Counting the bound states of the well tanh²(r) sech²(r)

In the continuum in three dimensions, H = −∇² + V(r) (ħ = 1, mass ½), with V(r) = −100 tanh²(r) sech²(r). For E = 0, −8 and −16, limit the number N(ℓ) of levels below E with angular momentum ℓ, and the total Σ(2ℓ + 1)N(ℓ).

Limits and their constants are rounded outwards to the digits shown (lower ones down, upper ones up), before being turned into whole counts. The tables' limits and the percentages come from the printed numbers.

In t = ln r, N(ℓ) counts the levels of −d²/dt² − q below −λ², where λ = ℓ + ½ and q = r²(E − V). At E = 0, q = 100r² sech²(r) tanh²(r), which peaks at r ≈ 1.5. As q ≤ 33.36 ≤ 6.5², only ℓ ≤ 5 can count (Hardy). Each nodal interval needs its own share of ∫q₊^p dt, where q₊ = max(q, 0) (Bargmann for p = 1, otherwise Glaser–Martin–Grosse–Thirring):
∫q₊ dt ≈ 39.772, times 1/2, gives N ≤ 19.89/λ
∫q₊² dt ≈ 925.33, times 3/16, gives N ≤ 173.5/λ³
∫q₊⁴ dt ≈ 722980, times 945/8192, gives N ≤ 83410/λ⁷
Solvable wells in t, with y ∝ r^b, give both limits. Morse's c + A(2y − y²) has ⌈(√A − √(λ² − c))/|b| − ½⌉ levels. Pöschl and Teller's c + Ay/(1 + y)² has ⌈(√(A + b²/4) − 2√(λ² − c))/b − ½⌉ levels. A negative count means none. Interval arithmetic proves:
(a) Aimed at ℓ = 4, y = (r/1.5)^(2/3) allows q ≥ −117.43 + 150(2y − y²), so N ≥ ⌈17.871 − 3√(λ² + 117.43)/2⌉.
(b) Aimed at ℓ = 0, y = (r/1.4)³ allows q ≥ −3.5 + 140y/(1 + y)², so N ≥ ⌈3.475 − 2√(λ² + 3.5)/3⌉.
(c) Aimed at ℓ = 4, y = (r/1.5)³ allows q ≤ 1.1 + 132y/(1 + y)², so N ≤ ⌈3.363 − 2√(λ² − 1.1)/3⌉ for λ² > 1.1.
(d) Aimed at ℓ = 0, y = (r/1.4)³ allows q ≤ 140y/(1 + y)², so N ≤ ⌈3.476 − 2λ/3⌉.
The table has the three integral limits that depend on λ, which are to be rounded down, and the lettered ones, which are to be rounded up. Then come the range that all the limits prove, and the true N from a validated node count.
ℓ | p=1 | p=2 | p=4 | (a) | (b) | (c) | (d) | proved | N
0 | 39.8 | 1390 | 10700000 | 1.59 | 2.18 | none | 3.15 | 3–4 | 3
1 | 13.3 | 51.5 | 4890 | 1.46 | 1.87 | 2.65 | 2.48 | 2–3 | 3
2 | 7.96 | 11.2 | 137 | 1.18 | 1.39 | 1.86 | 1.81 | 2 | 2
3 | 5.69 | 4.05 | 12.97 | 0.78 | 0.82 | 1.14 | 1.15 | 1–2 | 1
4 | 4.42 | 1.91 | 2.24 | 0.27 | 0.22 | 0.45 | 0.48 | 1 | 1
5 | 3.62 | 1.05 | 0.55 | −0.36 | −0.40 | −0.23 | −0.19 | 0 | 0
The total, 38, is bracketed by 3 + 6 + 10 + 7 + 9 = 35 and 4 + 9 + 10 + 14 + 9 = 46. For ℓ ≤ 5, Bargmann alone allows 217, and all the integrals 150. Numerically, as λ rises from ½, N drops at λ ≈ 1.660, 3.431 and 5.045. These have Σλ ≈ 10.136 and Σλ³ ≈ 173.37, which are 51% and 99.9% of their Lieb–Thirring limits, 19.89 and 173.5.

At E = −8, q = 100r² sech²(r) tanh²(r) − 8r², which peaks at r ≈ 1.2 and vanishes at 0.305 and 1.89. As q ≤ 19.06 ≤ 4.5², only ℓ ≤ 3 can count. The integrals are about 15.390, 213.78 and 55770, so N ≤ 7.695/λ, 40.09/λ³ and 6433.5/λ⁷.
(a) Aimed at ℓ = 2, y = r/1.2 allows q ≥ −44.49 + 62(2y − y²), so N ≥ ⌈7.374 − √(λ² + 44.49)⌉.
(b) Aimed at ℓ = 0, y = (r/1.3)² allows q ≥ −3.6 + 21(2y − y²), so N ≥ ⌈1.791 − √(λ² + 3.6)/2⌉.
(c) Aimed at ℓ = 0, y = (r/1.2)⁴ allows q ≤ 0.09 + 80y/(1 + y)², so N ≤ ⌈1.792 − √(λ² − 0.09)/2⌉.
ℓ | p=1 | p=2 | p=4 | (a) | (b) | (c) | proved | N
0 | 15.4 | 321 | 824000 | 0.68 | 0.80 | 1.60 | 1–2 | 1
1 | 5.13 | 11.9 | 377 | 0.53 | 0.58 | 1.06 | 1–2 | 1
2 | 3.08 | 2.57 | 10.6 | 0.25 | 0.22 | 0.56 | 1 | 1
3 | 2.20 | 0.94 | 0.99994 | −0.16 | −0.20 | 0.05 | 0 | 0
The total, 9, is bracketed by 1 + 3 + 5 = 9 and 2 + 6 + 5 = 13.

At E = −16, q = 4r²(25 sech²(r) tanh²(r) − 4), which peaks at r ≈ 1.1 and vanishes at 0.481 and 1.44. As q ≤ 8.57 ≤ 3.5², only ℓ ≤ 2 can count. The integrals are about 5.0730, 32.533 and 1734.6, so N ≤ 2.537/λ, 6.100/λ³ and 200.1/λ⁷.
(a) Aimed at ℓ = 0, y = (r/1.1)^(5/2) allows q ≥ −2.92 + 11(2y − y²), so N ≥ ⌈0.826 − 2√(λ² + 2.92)/5⌉.
(b) Aimed at ℓ = 2, y = (r/1.1)⁴ allows q ≤ 0.17 + 34y/(1 + y)², so N ≤ ⌈1.042 − √(λ² − 0.17)/2⌉.
(c) Aimed at ℓ = 0, y = r⁶ allows q ≤ 40y/(1 + y)², so N ≤ ⌈2/3 − λ/3⌉.
ℓ | p=1 | p=2 | p=4 | (a) | (b) | (c) | proved | N
0 | 5.08 | 48.8 | 25700 | 0.11 | 0.91 | 0.50 | 1 | 1
1 | 1.70 | 1.81 | 11.8 | −0.09 | 0.33 | 0.17 | 0–1 | 0
2 | 1.02 | 0.40 | 0.33 | −0.39 | −0.19 | −0.16 | 0 | 0
The total, 1, is bracketed by 1 and 1 + 3 = 4.